Four-photon Rabi model with a Kerr term: can a converged truncation be trusted?

A doublet (σz = ±1, σ₊ = σ₋† = |↑⟩⟨↓|) couples to an untruncated oscillator a. In units of a's quantum,
H = a†a + σz + 0.009a†²a² + 0.005(a⁴ + a†⁴)(σ₊ + σ₋).
Among the states that H connects to |2,↓⟩ (two quanta), the lowest level seems to settle when a few are kept. Is that plateau the sector's ground energy?

Bounds are rounded outwards (lower ones down, upper ones up).

a⁴σ₊ annihilates |2,↓⟩, and a†⁴σ₊ and a†⁴σ₋ alternately generate |2,↓⟩, |6,↑⟩, |10,↓⟩, |14,↑⟩, |18,↓⟩, …. In this chain d(n) = ⟨n|H|n⟩ and β(n) = ⟨n−1|H|n⟩², counting sites from 0.
|8j+2,↓⟩: d(2j) = (8j+2) − 1 + 0.009(8j+2)(8j+1) = 0.576j² + 8.216j + 1.018, β(2j) = 0.000025(8j+2)(8j+1)(8j)(8j−1).
|8j+6,↑⟩: d(2j+1) = (8j+6) + 1 + 0.009(8j+6)(8j+5) = 0.576j² + 8.792j + 7.27, β(2j+1) = 0.000025(8j+6)(8j+5)(8j+4)(8j+3).
Thus d = 1.018, 7.27, 9.81, 16.638, 19.754, 27.158, 30.85, 38.83, … and β = 0, 0.009, 0.126, 0.6006, 1.836, 4.389, 8.97, 16.443, ….

Cut after sites 1, 2, 3, 4, 6 and 8, the chain gives the upper bounds 1.01656080, 1.01655749, 1.01655748, 1.01655748, 1.01655748 and 1.01655748.

Further along, a flat wave of alternating sign has about this energy:
n | (d(n) + d(n+1))/2 | β(n+1) | β(n+2) | mean d minus both √β
4 | 23.456 | 4.389 | 8.97 | 18.4
20 | 146.784 | 1274.133 | 1533.114 | 71.9
100 | 1869.344 | 669279.429 | 696148.266 | 217
400 | 24744.944 | 165690829.689 | 167349280.686 | −1064
2000 | 584508.144 | 102630590468.409 | 102835890082.926 | −56532

Far out, d grows as 0.576j² and √β as 0.32j². Put the amplitudes 1, −1, … on the 20 sites from n = 2j, which have 19 links between them. The energy is (Σd − 2Σ√β)/20:
j | Σd | Σ√β ≥ | energy ≤
50 | 43664.56 | 18479.3 | 335.3
250 | 789616.56 | 395591.3 | −78.3
500 | 3018056.56 | 1550981.3 | −4195.3
1000 | 11794936.56 | 6141761.3 | −24429.3
5000 | 289369976.56 | 152308001.3 | −762301.3
Its leading term is (0.576 − 38·0.32/20)j² ≈ −0.0320j², which tends to −∞. So H has no lower bound in this sector, and 1.01655748 is not a ground-state energy.

Longer cuts give 1.01655748 after site 180, −135.17 after site 300 and −2998 after site 600.